Casimir inequalities for a spin-½ Heisenberg strip with three sites, one triangle and one square per cell

Each cell n ∈ ℤ has spins aₙ, bₙ and cₙ of length ½ (ħ = 1), and

H = Σₙ [aₙ·bₙ + aₙ·cₙ + cₙ·bₙ₊₁ + aₙ·bₙ₊₁ + bₙ·cₙ₊₁ + cₙ·aₙ₊₂].

Bound the ground-state energy per cell, e, in exact rationals by adding angular momenta.

Bounds and percentage ranges are rounded outwards (lower ends down, upper ends up), but a fraction's decimal after ≈ is rounded to the nearest. The gap and percentages come from the printed bounds.

Averaged over n, let x = ⟨aₙ·bₙ⟩, y = ⟨aₙ·cₙ + cₙ·bₙ₊₁⟩/2, z = ⟨aₙ·bₙ₊₁⟩ and u = ⟨bₙ·cₙ₊₁ + cₙ·aₙ₊₂⟩/2, so that e = x + 2y + z + 2u. A block here is two groups of spins, with one coupling inside each and one between them. The pairs in a group of total length A add up to [A(A + 1) − Σs(s + 1)]/2, and groups of lengths A ≥ B have a scalar product in [−B(A + 1), AB]. A block's lowest level, averaged over its images under the lattice's symmetries, is a linear inequality on the means, and a linear program combines these.

Single bonds give x ≥ −3/4, y ≥ −3/4, z ≥ −3/4 and u ≥ −3/4, so e ≥ −3/4 − 3/2 − 3/4 − 3/2 = −9/2 = −4.5.

Blocks of three spins:
- b₁·(a₁ + c₂) ≥ −½×(1 + 1), so x + u ≥ −1 (the last optimum had −3/2).
- (a₁ + c₁ + b₂)² ≥ 3/4 (spin ½ or more) puts its three pairs' sum at or above (3/4 − 3×3/4)/2, so 2y + z ≥ −3/4 (was −9/4).
- c₂·(b₁ + a₄) ≥ −½×(1 + 1), so u ≥ −1/2 (was −3/4).
Then e = (x + u) + (2y + z) + u ≥ −1 − 3/4 − 1/2 = −9/4 = −2.25. An optimal point is x = −1/2, y = −1/8, z = −1/2, u = −1/2. Such blocks of four, five or six gain nothing in x, y, z and u alone.

Bring in the uncoupled p = ⟨aₙ·aₙ₊₁ + bₙ·bₙ₊₁⟩/2 and q = ⟨aₙ·cₙ₊₁ + cₙ·bₙ₊₂⟩/2, which must cancel in the end:
- With a₁ + b₂ of length 0 or 1, 2 (a₁ + b₂)·(b₁ + c₁ + a₂) + 5 a₁·b₂ is at least 0 − 15/4 = −15/4 or −5 + 5/4 = −15/4, so 4x + 4y + 5z + 4p ≥ −15/4.
- (a₁ + b₁ + c₂)² ≥ 3/4 (spin ½ or more) puts its three pairs' sum at or above (3/4 − 3×3/4)/2, so x + u + q ≥ −3/4.
- c₂·(b₁ + a₂ + a₄) ≥ −½×(3/2 + 1), so y + 2u ≥ −5/4.
- With a₂ + c₂ of length 0 or 1, −2 a₁·(a₂ + c₂) + a₂·c₂ is at least 0 − 3/4 = −3/4 or −1 + 1/4 = −3/4, so y − 2p − 2q ≥ −3/4.
Then e = (1/8)(4x + 4y + 5z + 4p) + (1/2)(x + u + q) + (3/8)(2y + z) + (1/2)(y + 2u) + (1/4)(y − 2p − 2q) + (1/2)u ≥ −15/32 − 3/8 − 9/32 − 5/8 − 3/16 − 1/4 = −35/16 = −2.1875. An optimal point is x = −7/16, y = −1/4, z = −1/4, u = −1/2, p = 1/16, q = 3/16.

All two-group blocks of up to six among nine consecutive spins (ordered a₁, b₁, c₁, a₂, …), with 16 unknowns, give e ≥ −1.8874 from 15 inequalities, a separate certificate that is not printed. The uncoupled p and q were picked with hindsight, by trying subsets of the means in this program's certificate.

From above, take products of blocks in which two groups at full length are coupled to their least total spin. The projection theorem gives the moments, and a bond between blocks has their product. Periods of 1, 2 and 3 cells were searched.
- Single spins, repeated every two cells: point a₁, b₂, c₂ up and b₁, c₁, a₂ down. Then x = −1/4, y = −1/4, z = 1/4 and u = −1/4, so e ≤ −1.
- Pairs, repeated every two cells: couple a₁ with b₁ to a singlet, so that ⟨a₁·b₁⟩ = −3/4; likewise c₁ with b₂; likewise a₂ with c₂. Then x = (−3/4 + 0)/2 = −3/8, y = (2×0 − 2×3/4)/4 = −3/8, z = 0 and u = 0, so e ≤ −9/8 = −1.125.
- Up to four spins, repeated every two cells: couple b₁ + c₁ (spin 1) with a₁ to total spin ½, pointing up, so that, for example, ⟨a₁·b₁⟩ = −1/2, ⟨bᶻ₁⟩ = 1/3 and ⟨aᶻ₁⟩ = −1/6; likewise b₂ + c₂ with a₂, pointing down. Then x = −1/2, y = (−2×1/2 − 2×1/9)/4 = −11/36, z = 1/18 and u = (−2×1/9 − 2×1/18)/4 = −1/12, so e ≤ −11/9 ≈ −1.2222.

Numerically, locally translation-invariant density matrices on 11 spins certify e ≥ −1.721 (1 s for the best cluster tried), and a matrix-product state of bond dimension 32 certifies e ≤ −1.618 (2 s). The gap between the rational bounds −1.8874 (from all two-group blocks) and −11/9 is 0.665, about 41% of |e| ≈ 1.618. By the numerical bounds, the rational lower bound's own error is 25 to 41% of that gap.

The matrix-product state has x = −0.460, y = −0.292, z = 0.090, u = −0.333, p = −0.098 and q = 0.166 (uncertified). Its excess over −35/16 is the sum of each inequality's slack times its multiplier:

inequality | slack | multiplier | product
4x + 4y + 5z + 4p ≥ −15/4 | 0.800 | 1/8 | 0.100
x + u + q ≥ −3/4 | 0.123 | 1/2 | 0.062
2y + z ≥ −3/4 | 0.256 | 3/8 | 0.096
y + 2u ≥ −5/4 | 0.292 | 1/2 | 0.146
y − 2p − 2q ≥ −3/4 | 0.322 | 1/4 | 0.081
u ≥ −1/2 | 0.167 | 1/2 | 0.084

These products, from the rounded means, add up to 0.569.

With coupling J on the u bonds, e = x + 2y + z + 2Ju. Leaving out the uncoupled pairs, the inequalities above give:

J | optimal x, y, z, u | e ≥
0 to 1/2 | −3/4, −1/4, −1/4, −1/4 | −3/2 − (1/2)J
1/2 to 4 | −1/2, −1/4, −1/4, −1/2 | −5/4 − J